Seven quantum particles joined as a network of 16 bonds: bounds from springs

Seven distinguishable particles of mass 1 move in the one-dimensional continuum at zero total momentum. They are bonded along 14, 15, 16, 17, 24, 25, 26, 27, 35, 36, 37, 45, 46, 47, 57, 67, and H = Σpᵢ²/2mᵢ + Σ_bonds v(r), with ħ = 1. Bound the ground-state energy E for v = ln r and v = r⁶.

Bounds are rounded outwards (lower ones down, upper ones up), and the constants in their formulas in the safe direction; error margins can move even an exact value by one in its last digit. Percentages come from the printed numbers.

If the kinetic energy is at least Σap², with each p conjugate to its bond, then E is at least the sum of the lowest levels e(a) of ap² + v. The naive split divides each particle's 1/2m equally among its bonds. Any springs kr²/2 on the bonds give a split that wastes nothing: if their ground state has ⟨r²⟩ = (1/2)D on a bond, then a = kD²/2 and p = Σₗ⟨rₗ·r⟩pₗ/⟨r²⟩ (optimized Hall–Post). In the tables D, a and e are rounded down in turn, and sums count each bond of a row. For k = 1 the normal modes' z = ω² solve (z − 3)(z − 4)(z − 5)(z − 6)(z − 7)² = 0, and are 3, 4, 5, 6, 7, 7, so Σω = ΣD ≈ 13.71.
bonds | naive a | D | a
14, 24 | 1/8 + 1/10 = 9/40 | 0.86237 | 0.37184
15, 16, 25, 26 | 1/8 + 1/10 = 9/40 | 0.87323 | 0.38126
17, 27 | 1/8 + 1/12 = 5/24 | 0.83860 | 0.35162
35, 36 | 1/6 + 1/10 = 4/15 | 0.94009 | 0.44188
37 | 1/6 + 1/12 = 1/4 | 0.90546 | 0.40992
45, 46 | 1/10 + 1/10 = 1/5 | 0.82735 | 0.34225
47 | 1/10 + 1/12 = 11/60 | 0.79273 | 0.31421
57, 67 | 1/10 + 1/12 = 11/60 | 0.79055 | 0.31248

For v = ln r, scaling gives e(a) ≥ −0.529838 + (ln a)/2. The best springs obey k ∝ 1/D, solved by iteration (0.06 s) and rounded.
bond | naive e | e at k = 1 | tuned k | D | a | e
14 (×2) | −1.2757 | −1.0245 | 0.9 | 0.90265 | 0.36664 | −1.0316
15 (×4) | −1.2757 | −1.0120 | 0.88 | 0.92238 | 0.37434 | −1.0212
17 (×2) | −1.3142 | −1.0525 | 0.93 | 0.87382 | 0.35505 | −1.0476
35 (×2) | −1.1908 | −0.9382 | 0.79 | 1.03261 | 0.42118 | −0.9622
37 | −1.2230 | −0.9758 | 0.82 | 0.98607 | 0.39865 | −0.9897
45 (×2) | −1.3346 | −1.0660 | 0.94 | 0.86192 | 0.34916 | −1.0560
47 | −1.3781 | −1.1087 | 1 | 0.81287 | 0.33037 | −1.0837
57 (×2) | −1.3781 | −1.1115 | 0.99 | 0.82076 | 0.33345 | −1.0790
Summing over bonds gives E ≥ −20.6907 (naive), −16.5179 (k = 1) and −16.5110 (tuned k). Parabolas α + 6.06 kr²/2 that touch v lie above it, so envelope theory gives Σα + (1/2)Σω ≤ −21.5732 + 6.4978 × √6.06, and E ≤ −5.5775. A Gaussian with variances sD has ⟨H⟩ ≤ 1.6245/s + 8 ln s − 10.986, so E ≤ −15.7399 at s = 0.203. Write it as exp(−ρ²/4s). Any function of this hyperradius ρ sees at most −1.0830∇² + 16 ln ρ − 23.913 in 6 dimensions, the operator that reproduces those terms, so E ≤ −15.9458.
Thus −16.5110 ≤ E ≤ −15.9458. Relative to ⟨T⟩ = 8, the three splits fall short by 59%, 7.2% and 7.1%, and the envelope misses by 130%. Tuning the springs closes 1% of the gap left at k = 1.

For v = r⁶, scaling gives e(a) ≥ 1.1448 a^(3/4). The best springs obey k ∝ D², solved by iteration (0.06 s) and rounded.
bond | naive e | e at k = 1 | tuned k | D | a | e
14 (×2) | 0.3739 | 0.54512 | 0.91 | 0.91452 | 0.38053 | 0.55465
15 (×4) | 0.3739 | 0.55545 | 0.92 | 0.91973 | 0.38911 | 0.56400
17 (×2) | 0.3530 | 0.52273 | 0.87 | 0.89667 | 0.34974 | 0.52064
35 (×2) | 0.4248 | 0.62045 | 1 | 0.96196 | 0.46268 | 0.64222
37 | 0.4047 | 0.58648 | 0.95 | 0.93845 | 0.41832 | 0.59547
45 (×2) | 0.3423 | 0.51225 | 0.85 | 0.88544 | 0.33320 | 0.50206
47 | 0.3207 | 0.48044 | 0.8 | 0.86262 | 0.29764 | 0.46131
57 (×2) | 0.3207 | 0.47846 | 0.79 | 0.85247 | 0.28704 | 0.44893
Summing over bonds gives E ≥ 5.8504 (naive), 8.64674 (k = 1) and 8.64978 (tuned k). Parabolas α + 1.18 kr²/2 that touch v lie below it, so envelope theory gives Σα + (1/2)Σω ≥ −2.3552 + 6.4835 × √1.18, and E ≥ 4.6876. A Gaussian with variances sD has ⟨H⟩ ≤ 1.6209/s + 179.40 s³, so E ≤ 9.2256 at s = 0.234. Functions of its hyperradius see at most −1.0806∇² + 0.37376 ρ⁶ in 6 dimensions, so E ≤ 8.9682.
Thus 8.64978 ≤ E ≤ 8.9682. Relative to the best upper bound, the three splits fall short by 35%, 3.6% and 3.6%, and the envelope misses by 48%. Tuning the springs closes under 1% of the gap left at k = 1.